The hyperfine ground state of a metal ion with 19 nuclei

A spin 1/2, S₁, has H = Σ A S₁·I (model values, MHz) with 1 × ⁵⁹Co (I = 7/2, A = 40), 6 × ¹H (I = 1/2, A = 12), 1 × ¹⁹F (I = 1/2, A = 8), 1 × ¹H (I = 1/2, A = 6), 4 × ³¹P (I = 1/2, A = 3) and 6 × ¹H (I = 1/2, A = −20). Bound the lowest energy E₀.

Bounds are rounded outwards (lower ones down, upper ones up), term by term in the sums for δ. Errors come from the printed bounds.

E₀ is at least the sum of the minima of H's parts, and for spins a ≤ b a dot product lies between −a(b+1) and ab. Nucleus by nucleus, E₀ ≥ −40×(1/2)×(7/2 + 1) − 6×12×(1/2)×(1/2 + 1) − 8×(1/2)×(1/2 + 1) − 6×(1/2)×(1/2 + 1) − 4×3×(1/2)×(1/2 + 1) − 6×20×(1/2)×(1/2) = −193.5.

Call the groups' total spins S₂ to S₇. A star of bonds has no sign problem, so by Perron–Frobenius the ground state has each at its largest size, K = 7/2 for S₂, 6×1/2 = 3 for S₃, 1/2 for S₄, 1/2 for S₅, 4×1/2 = 2 for S₆ and 6×1/2 = 3 for S₇. Lieb–Mattis gives its total spin, S = |7/2 + 3 + 1/2 + 1/2 + 2 − 3 − 1/2| = 6. The collinear state gives E₀ ≤ −(1/2)×(40×7/2 + 12×3 + 8×1/2 + 6×1/2 + 3×2 + 20×3) = −124.5, and group by group E₀ ≥ −40×(1/2)×(7/2 + 1) − 12×(1/2)×(3 + 1) − 8×(1/2)×(1/2 + 1) − 6×(1/2)×(1/2 + 1) − 3×(1/2)×(2 + 1) − 20×(1/2)×3 = −159.

Slice the couplings into nested layers, each with one coupling to a sum of spins S(…):
  28 S₁·S₂ ≥ −28×(1/2)×(7/2 + 1) = −63
  4 S₁·S(2,3) ≥ −4×(1/2)×(13/2 + 1) = −15
  2 S₁·S(2,3,4) ≥ −2×(1/2)×(7 + 1) = −8
  3 S₁·S(2,3,4,5) ≥ −3×(1/2)×(15/2 + 1) = −12.75
  3 S₁·S(2…6) ≥ −3×(1/2)×(19/2 + 1) = −15.75
  −20 S₁·S₇ ≥ −20×(1/2)×3 = −30
So E₀ ≥ −144.5.

The negative couplings give at least −30, and the positive ones can be treated better. For spin 1/2 and A > 0 the ground state has every group up and the central spin down, mixed with single flip-flops. Its energy is −ΣAK/2 − δ, where the secular equation reads δ = Σ A²K/(2ΣAK + 2δ − A). Here 2ΣAK = 378 and A²K = 40²×7/2 = 5600, 12²×3 = 432, 8²×1/2 = 32, 6²×1/2 = 18, 3²×2 = 18. The right side falls with δ, so upper and lower bounds alternate, starting from half the largest A:
  δ ≤ 20 gives δ ≥ 5600/378 + 432/406 + 32/410 + 18/412 + 18/415 ≥ 14.81 + 1.06 + 0.07 + 0.04 + 0.04 = 16.02
  δ ≥ 16.02 gives δ ≤ 5600/370.04 + 432/398.04 + 32/402.04 + 18/404.04 + 18/407.04 ≤ 15.14 + 1.09 + 0.08 + 0.05 + 0.05 = 16.41
  δ ≤ 16.41 gives δ ≥ 5600/370.82 + 432/398.82 + 32/402.82 + 18/404.82 + 18/407.82 ≥ 15.101 + 1.083 + 0.079 + 0.044 + 0.044 = 16.351
  δ ≥ 16.351 gives δ ≤ 5600/370.702 + 432/398.702 + 32/402.702 + 18/404.702 + 18/407.702 ≤ 15.107 + 1.084 + 0.08 + 0.045 + 0.045 = 16.361
So E₀ ≥ −30 − (378/4 + 16.361) = −140.861.

From above, couple spins of sizes a and b to c (a ⊗ b → c), step by step. In a coupled state Sᵢ acts as gᵢS(X) (projection theorem), with g = 1 at first. Joining X to Y adds the energy G times the product S(X)·S(Y), where G = Σ A gᵢgⱼ over the bonds between them:
  Align S(1,7) to 7/2: g = 1/7 for spin 1/2 and 6/7 for spin 3, inner bonds −20×1.5 = −30.
  Align S(2,3) to 13/2: g = 6/13 for spin 3 and 7/13 for spin 7/2.
  Align S(4,5,6) to 3: g = 1/6 for spin 1/2 and 2/3 for spin 2.
  S(1,7) with S(2,3), 7/2 ⊗ 13/2 → 3: product (12 − 15.75 − 48.75)/2 = −26.25, G = 40×(1/7)×(7/13) + 12×(1/7)×(6/13) = 352/91, energy −1320/13; g scales by (15.75 − 26.25)/12 = −7/8 and 15/8.
  S(1,2,3,7) with S(4,5,6), 3 ⊗ 3 → 6: product (42 − 12 − 12)/2 = 9, G = 8×(−1/8)×(1/6) + 6×(−1/8)×(1/6) + 3×(−1/8)×(2/3) = −13/24, energy −4.875.
So E₀ ≤ −30 − 1320/13 − 4.875 < −136.41, with S = 6.

Diagonalizing 548 states certifies −139.98 ≤ E₀ ≤ −139.97 MHz. Measured from the upper end, and relative to the 15.47 that it gains below the collinear state, the errors are 346% for nuclei, 123% for groups, 29% for layers, 5.8% for δ and 23% for the coupled state. At total Sᶻ = 6, ⟨Sᶻ⟩ ≈ −0.392 for S₁, 3.074 for S₂, 2.841 for S₃, 0.483 for S₄, 0.488 for S₅, 1.983 for S₆ and −2.477 for S₇.